Contact forces on a line: energy bounds for AAABC with masses 1 : 1 : 3

Particles on a continuous line, at zero total momentum, have H = Σpᵢ²/2mᵢ − Σgᵢⱼ δ(xᵢ − xⱼ), with ħ = 1, masses m_A = 1, m_B = 1 and m_C = 3, and couplings g_AA = −1, g_AB = 2, g_AC = 2 and g_BC = −1. Like particles are bosons. Bound the bottom E of the spectrum of AAABC, and test its stability.

Bounds given as decimals are rounded outwards (lower ones down, upper ones up), and decimal values of ε down. Percentages come from the printed numbers.

Pairs. If the kinetic energy is shared out as Σaᵢⱼpᵢⱼ², with pᵢⱼ conjugate to xᵢ − xⱼ, each attractive pair contributes at least −g²/4a. With μ the reduced mass, the naive a = 1/(8μ) drops the pairs' overall motion, and Hall and Post's a = (mᵢ + mⱼ)/(2μΣm) does not. Their optimized version also mixes spectators' momenta into each pᵢⱼ (particles are numbered alphabetically). Percentages are gaps to the best upper bound, relative to its size.
The attractive pairs AB and AC get a = (1/4, 1/6) and E ≥ 3 × (−4) + 3 × (−6) = −30 (397%), or a = (2/7, 8/21) and E ≥ 3 × (−7/2) + 3 × (−21/8) = −147/8 (204%). With p₁₄ = (p₁ − p₄)/2 − (1/14)(p₂ + p₃) + (1/28)p₅ and p₁₅ = (p₁ − p₅)/2 − (3/10)(p₂ + p₃) − (3/20)p₄, the shares can be a = (0.56137, 0.49190), rounded down, and E ≥ −11.443 (90%).

Orderings. Cut space into the orderings of the particles, and split each contact's g into shares y and y′ for the two orderings that meet there. In one ordering, give the particles numbers u that step up by y from left to right. Completing the squares |∂ᵢΨ + 2mᵢuᵢΨ|², with Σmu shifted to 0, absorbs those shares and leaves the energy ε = −2[Σmu² − (Σmu)²/Σm], so E ≥ min ε. One choice is y = g/2. Another is Barta's, 2mᵢuᵢ = −∂ᵢ ln ψ for ψ = exp(−Σκᵢⱼ|xᵢ − xⱼ|) with κ = μg, and then ε is ψ's local energy. Mirror images are counted together.
Here κ = −1/2 (AA), 1 (AB), 3/2 (AC) and −3/4 (BC).
ordering | ε for y = g/2 | 2mu from ψ | its ε
AAABC | −10/7 | −3/2, −5/2, −7/2, 15/4, 15/4 | −79/4
AAACB | −13/7 | −3/2, −5/2, −7/2, 21/4, 9/4 | −35/2
AABAC | −139/7 | −3/2, −5/2, 7/4, −3/2, 15/4 | −37/4
AABCA | −19/7 | −3/2, −5/2, 7/4, 3/4, 3/2 | −7
AACAB | −83/7 | −3/2, −5/2, 9/4, −1/2, 9/4 | −31/4
AACBA | −20/7 | −3/2, −5/2, 9/4, 1/4, 3/2 | −25/4
ABAAC | −76/7 | −3/2, −1/4, −1/2, −3/2, 15/4 | −19/4
ABACA | −160/7 | −3/2, −1/4, −1/2, 3/4, 3/2 | −5/2
ACAAB | −55/7 | −3/2, −3/4, 1/2, −1/2, 9/4 | −4
BAAAC | −19/7 | −9/4, 1/2, −1/2, −3/2, 15/4 | −25/4
Halving is limited by ABACA, where u = (0, 1, 2, 3, 4) and E ≥ −2[48 − 16²/7] = −160/7 (279%). Barta's choice is limited by AAABC, and gives E ≥ −79/4 (227%).

Best shares. Maximizing min ε, with y + y′ ≥ g at each contact, is a convex problem, whose solution is rounded here. The last column compares its multipliers with the orderings' probabilities in the best one-term trial state, each rounded so that they add up to 1.
ordering | y | ε | probability
AAABC | −0.5, −0.5, 2.32, −0.97 | −6.504 | 0.066 / 0.026
AAACB | −0.5, −0.5, 1.77, −0.03 | −6.467 | 0.085 / 0.041
AABAC | −0.5, 1.26, −0.32, 0.9 | −6.451 | 0.070 / 0.057
AABCA | −0.5, 1.77, −0.66, 1.1 | −6.500 | 0.129 / 0.120
AACAB | −0.5, 1.22, 0.23, 0.89 | −6.529 | 0.122 / 0.109
AACBA | −0.5, 1.47, −0.34, 1.11 | −6.467 | 0.138 / 0.145
ABAAC | 0.44, 0.74, −0.5, 1.11 | −6.514 | 0.074 / 0.092
ABACA | 0.67, 0.23, 0.53, 0.89 | −6.435 | 0.133 / 0.195
ACAAB | 0.71, 0.78, −0.5, 1.33 | −6.469 | 0.118 / 0.146
BAAAC | 1.56, −0.5, −0.5, 1.29 | −6.502 | 0.065 / 0.069
So E ≥ −6.529, and with six decimals in y, E ≥ −6.482 (7.4%, 0.08 s).

Upper bounds. The state exp(−Σ c × gap between neighbours) is continuous if each rate c depends only on the two groups that the gap separates, and an ordering then has weight Π1/c, as does its mirror image.
Barta's ψ has c = 3/2 (A|AABC), 9/4 (B|AAAC), 15/4 (C|AAAB), 4 (AA|ABC), 7/4 (AB|AAC), 9/4 (AC|AAB) and 15/2 (BC|AAA), and the weighted mean of its ε gives E ≤ −5.568. Rates (1.8, 2.4, 3.8, 3.9, 2.4, 2.9, 6.4) give −5.924, and a sum of six such terms gives −6.037 (3.2 s).

Result. The same method bounds the fragments, whose energies are the break-up thresholds. For the whole cluster, −6.482 ≤ E ≤ −6.037. The thresholds obey E(AABC) ≥ −4.605, E(AAC) + E(AB) ≥ −3.477, E(AAB) + E(AC) ≥ −3.302 and E(AAAC) ≥ −3.123, and the rest are no lower than the last, so AAABC is stable by at least 1.4.